Lattice gas on the breathing pyrochlore lattice, with V₁, V₂, V₃ and W

The infinite breathing pyrochlore lattice has sites (0,0,0), (2,2,0), (2,0,2), (0,2,2), repeated with periods (5,5,0), (5,0,5) and (0,5,5), with metric R² = x² + y² + z². Each site has an occupation n = 0 or 1, and H = Σ V nᵢnⱼ + Σ W nᵢnⱼnₖ, counting each pair once, with couplings labelled by symmetry class. W acts on every image of the equilateral triangle (−3,0,−3), (−3,−3,0), (0,0,0) (1 per site).

class | R² | example | pairs per site
1 | 8 | (0,0,0) to (2,2,0) | 3/2
2 | 18 | (−3,−3,0) to (0,0,0) | 3/2
3 | 38 | (0,0,0) to (5,−3,2) | 6

Bound the least energy per site E₀ at each density θ from 0 to 1, for (V₁, V₂, V₃, W) = (−8, 4, 1, 1), (12, 3, −5, 2), (12, 4, 3, 6) and (8, 5, 2, 1).

With spatial averages θ = ⟨n⟩, P = ⟨nᵢnⱼ⟩ and T = ⟨nᵢnⱼnₖ⟩, the energy per site is E = (3/2)V₁P₁ + (3/2)V₂P₂ + 6V₃P₃ + WT. An inequality that holds in every state of a small cluster can be averaged over all the cluster's symmetry images. That makes it a linear constraint on these moments in any configuration, periodic or not. Below, a, b, c, … are the values on a cluster's sites, in order, and brackets give the classes of their pairs. Coexisting domains of two structures attain the chord between their points (θ, E). Kanamori's method proves a chord to be E₀ by writing E minus the chord as a sum of nonnegative terms.

For (−8, 4, 1, 1), E = −12P₁ + 6P₂ + 6P₃ + T. A search of periodic cells suggests these structures, with moments (θ, P₁, P₂, P₃, T):
I: the empty lattice; (0, 0, 0, 0, 0); E = 0
II: particles only at (0,0,0), (2,2,0), (2,0,2), (0,2,2), with periods (10,0,0), (0,10,0), (0,0,10) (16-site cell, space group P-43m); (1/4, 1/4, 0, 0, 0); E = −3
III: particles only where y ≡ 0 mod 2 (8-site cell, space group P-4m2); (1/2, 1/2, 1/6, 1/6, 0); E = −4
IV: vacancies only at (0,0,0), (2,2,0), (2,0,2), (0,2,2), with periods (10,0,0), (0,10,0), (0,0,10) (16-site cell, space group P-43m); (3/4, 3/4, 1/2, 1/2, 1/4); E = −11/4
V: the full lattice; (1, 1, 1, 1, 1); E = 1

On the pair a (0,0,0), b (2,2,0) [in class 1], L₁ = ⟨b(1−a)⟩ = θ − P₁ ≥ 0.
Chord I–II is exact, as E + 12θ = 12L₁ + 6P₂ + 6P₃ + T ≥ 0.
On the triangle a (−3,−3,0), b (0,0,0), c (2,0,2) [bc in class 1; ab in 2; ac in 3], the integer N = a−b+c has ⟨N⟩ = θ and ⟨N²⟩ = 3θ − 2P₁ − 2P₂ + 2P₃, so N(N−1) ≥ 0 gives L₂ = θ − P₁ − P₂ + P₃ ≥ 0.
On the regular tetrahedron a (0,−3,−3), b (−3,0,−3), c (−3,−3,0), d (0,0,0) [all pairs in class 2], N = a+b+c+d has ⟨N⟩ = 4θ and ⟨N²⟩ = 4θ + 12P₂, so (N−1)(N−2) ≥ 0 gives L₃ = 1 − 4θ + 6P₂ ≥ 0.
Chord II–III is exact, as E − (−4θ − 2) = 6L₁ + 6L₂ + 2L₃ + T ≥ 0.
On (−3,0,−3), (−3,−3,0), (0,0,0) [all pairs in class 2; abc in T], L₄ = ⟨(1−a)(1−b)(1−c)⟩ = 1 − 3θ + 3P₂ − T ≥ 0.
On the regular tetrahedron a (0,−3,−3), b (−3,0,−3), c (−3,−3,0), d (0,0,0), add these lines, whose means follow the arrows:
  a + b + c + d → 4θ
  −2(ab + ac + ad + bc + bd + cd) → −12P₂
  3(abc + abd + acd + bcd) → 12T
Over 2⁴ states the least sum is 0, so L₅ = θ − 3P₂ + 3T ≥ 0.
Chord III–IV is exact, as E − (5θ − 13/2) = 6L₁ + 6L₂ + (13/2)L₄ + (5/2)L₅ ≥ 0.
On the sites of L₄, ⟨a(1−b)(1−c) + b(1−a)(1−c) + c(1−a)(1−b)⟩ = 3θ − 6P₂ + 3T, so L₆ = θ − 2P₂ + T ≥ 0.
Chord IV–V is exact, as E − (15θ − 14) = 6L₁ + 6L₂ + 14L₄ + 15L₆ ≥ 0.

So at chemical potential μ the ground state has θ = 1/4 for −12 < μ < −4, θ = 1/2 for −4 < μ < 5 and θ = 3/4 for 5 < μ < 15. A linear program at fixed θ also bounds E₀, starting from the range that the one-site moment leaves each term alone (Fréchet's inequalities). The table gives its bound at the θ of II, III and IV as larger clusters are admitted, and the worst gap there, relative to the 33/8 by which III beats a random arrangement with the same θ, which has E = 1/8.

θ | 1/4 | 1/2 | 3/4 | gap
each term alone (Fréchet) | −3 | −6 | −11/4 | 48%
plus L on ≤ 3 sites | −3 | −4 | −11/4 | 0
plus L on ≤ 4 sites | −3 | −4 | −11/4 | 0

For (12, 3, −5, 2), E = 18P₁ + (9/2)P₂ − 30P₃ + 2T. The candidates are:
I: θ = 0, E = 0
VI: particles only at (2,5,−3), (0,0,0), (5,−3,2), (−3,2,5), with periods (10,0,0), (0,10,0), (0,0,10) (16-site cell, space group P2₁3); (1/4, 0, 0, 1/8, 0); E = −15/4
VII: particles only where 2x + y ≡ 0, 1, 2, 9 mod 10 (8-site cell, space group C222₁); (1/2, 1/6, 1/6, 1/3, 0); E = −25/4
VIII: vacancies only at (5,2,−3), (0,0,0), (−3,5,2), (2,−3,5), with periods (10,0,0), (0,10,0), (0,0,10) (16-site cell, space group P2₁3); (3/4, 1/2, 1/2, 5/8, 1/4); E = −7
V: θ = 1, E = −11/2

On (0,0,0), (2,2,0), (5,−3,2) [ab in 1; ac, bc in 3], (a+b−c)(a+b−c−1) ≥ 0 gives L₇ = θ + P₁ − 2P₃ ≥ 0.
Chord I–VI is exact, as E + 15θ = 15L₇ + 3P₁ + (9/2)P₂ + 2T ≥ 0.
On the regular tetrahedron a (0,0,0), b (2,2,0), c (2,0,2), d (0,2,2) [all pairs in class 1], N = a+b+c+d has ⟨N⟩ = 4θ and ⟨N²⟩ = 4θ + 12P₁, so (N−1)(N−2) ≥ 0 gives L₈ = 1 − 4θ + 6P₁ ≥ 0.
Chord VI–VII is exact, as E − (−10θ − 5/4) = (3/4)L₃ + 15L₇ + (1/2)L₈ + 2T ≥ 0.
On the sites of L₈, N = a+b+c+d has ⟨N⟩ = 4θ and ⟨N²⟩ = 4θ + 12P₁, so (N−2)(N−3) ≥ 0 gives L₉ = 3 − 8θ + 6P₁ ≥ 0.
Chord VII–VIII is exact, as E − (−3θ − 19/4) = (13/4)L₄ + (7/4)L₅ + 15L₇ + (1/2)L₉ ≥ 0.
On the sites of L₁, L₁₀ = ⟨(1−a)(1−b)⟩ = 1 − 2θ + P₁ ≥ 0.
Chord VIII–V is exact, as E − (6θ − 23/2) = (17/2)L₄ + (21/2)L₆ + 15L₇ + 3L₁₀ ≥ 0.
So θ = 1/4 for −15 < μ < −10, θ = 1/2 for −10 < μ < −3 and θ = 3/4 for −3 < μ < 6. At θ = 1/2 the linear program's bound, with Fréchet's inequalities always kept, drops from −25/4 to −45/4 without L₇. No other single L matters there.

For (12, 4, 3, 6), E = 18P₁ + 6P₂ + 18P₃ + 6T. The candidates are:
I: θ = 0, E = 0
IX: particles only where x + z ≡ 4 mod 5 (4-site cell, space group R3m); (1/4, 0, 0, 0, 0); E = 0
X: particles only where 4x − z ≡ 0, 1, 8, 13 mod 20 (16-site cell, space group C2); (3/8, 1/12, 1/8, 1/16, 0); E = 27/8
XI: particles only where x ≡ 0 mod 5 (4-site cell, space group Imm2); (1/2, 1/6, 1/6, 1/6, 0); E = 7
XII: vacancies only where x − z ≡ 3 mod 5 (4-site cell, space group R3m); (3/4, 1/2, 1/2, 1/2, 1/4); E = 45/2
V: θ = 1, E = 48

Chord I–IX is exact, as E = 18P₁ + 6P₂ + 18P₃ + 6T ≥ 0.
On a (0,−3,−3), b (−3,0,−3), c (−3,−3,0), d (0,0,0), e (2,2,0), f (2,0,2), add:
  −(a + d + e + f) → −4θ
  de + df + ef → 3P₁
  ad − bc → 0, in class 2
  ae + af + be + cf → 4P₃
  abc + bcd → 2T
Over 2⁶ states the least sum is −1, so L₁₁ = 1 − 4θ + 3P₁ + 4P₃ + 2T ≥ 0.
On a (0,−3,−3), b (−3,0,−3), c (5,2,−3), d (2,5,−3), e (−3,−3,0), f (0,0,0), g (2,2,0), k (5,5,0), l (2,0,2), m (0,2,2), add:
  −(a + b + c + d) − 2(e + k) − 4(f + g + l + m) → −24θ
  2(fg + fl + fm + gl + gm + lm) → 12P₁
  2(ef + gk) + af + bf + cg + dg → 8P₂
  2(el + em + kl + km) + ag + al + bg + bm + cf + cl + df + dm → 16P₃
  abe + cdk → 2T
Over 2¹⁰ states the least sum is −6, so L₁₂ = 3 − 12θ + 6P₁ + 4P₂ + 8P₃ + T ≥ 0.
Chord IX–X is exact, as E − (27θ − 27/4) = (3/4)L₈ + (3/2)L₁₁ + (3/2)L₁₂ + (3/2)T ≥ 0.
Chord X–XI is exact, as E − (29θ − 15/2) = L₅ + (3/4)L₈ + (9/4)L₁₂ + (3/4)T ≥ 0.
On the tetrahedron a (−3,−3,0), b (0,0,0), c (2,0,2), d (0,2,2) [bc, bd, cd in 1; ab in 2; ac, ad in 3], N = a+b+c+d has ⟨N⟩ = 4θ and ⟨N²⟩ = 4θ + 6P₁ + 2P₂ + 4P₃, so (N−2)(N−3) ≥ 0 gives L₁₃ = 3 − 8θ + 3P₁ + P₂ + 2P₃ ≥ 0.
On the tetrahedron a (−3,0,−3), b (−3,−3,0), c (0,0,0), d (0,2,2) [cd in 1; ad, bd in 3; abc in T], L₁₄ = ⟨abcd + a(1−b)(1−c)(1−d) + (1−a)(1−c)(1−d) + (1−a)(1−b)(1−d)⟩ = 2 − 5θ + P₁ + 2P₃ + T ≥ 0.
Chord XI–XII is exact, as E − (62θ − 24) = (3/2)L₄ + L₉ + (3/2)L₁₃ + (15/2)L₁₄ ≥ 0.
On (0,0,0), (5,−3,2) [in class 3], L₁₅ = ⟨(1−a)(1−b)⟩ = 1 − 2θ + P₃ ≥ 0.
Chord XII–V is exact, as E − (102θ − 54) = 18L₄ + 24L₆ + 18L₁₀ + 18L₁₅ ≥ 0.
So θ = 1/4 for 0 < μ < 27, θ = 3/8 for 27 < μ < 29, θ = 1/2 for 29 < μ < 62 and θ = 3/4 for 62 < μ < 102.

For (8, 5, 2, 1), E = 12P₁ + (15/2)P₂ + 12P₃ + T. The candidates are:
I: θ = 0, E = 0
IX: θ = 1/4, E = 0
XI: θ = 1/2, E = 21/4
XII: θ = 3/4, E = 16
V: θ = 1, E = 65/2

Chord I–IX is exact, as E = 12P₁ + (15/2)P₂ + 12P₃ + T ≥ 0.
On the sites of L₁₃, N = a+b+c+d has ⟨N⟩ = 4θ and ⟨N²⟩ = 4θ + 6P₁ + 2P₂ + 4P₃, so (N−1)(N−2) ≥ 0 gives L₁₆ = 1 − 4θ + 3P₁ + P₂ + 2P₃ ≥ 0.
Chord IX–XI is exact, as E − (21θ − 21/4) = (1/4)L₃ + L₁₂ + 2L₁₆ ≥ 0.
On the sites of L₁₂, add:
  −3(a + b + c + d) − 5(e + k) − 8(f + g + l + m) → −54θ
  2(fg + fl + fm + gl + gm + lm) → 12P₁
  2(ef + gk) + ab + ae + af + be + bf + cd + cg + ck + dg + dk → 14P₂
  2(el + em + kl + km) + ag + al + bg + bm + cf + cl + df + dm → 16P₃
  −(abe + cdk) → −2T
Over 2¹⁰ states the least sum is −20, so L₁₇ = 10 − 27θ + 6P₁ + 7P₂ + 8P₃ − T ≥ 0.
Chord XI–XII is exact, as E − (43θ − 65/4) = (5/16)L₄ + (11/16)L₉ + (9/4)L₁₄ + (15/16)L₁₇ ≥ 0.
Chord XII–V is exact, as E − (66θ − 67/2) = (19/2)L₄ + (21/2)L₆ + 12L₁₀ + 12L₁₅ ≥ 0.
So θ = 1/4 for 0 < μ < 21, θ = 1/2 for 21 < μ < 43 and θ = 3/4 for 43 < μ < 66.

The searches whose results were kept took 2 s.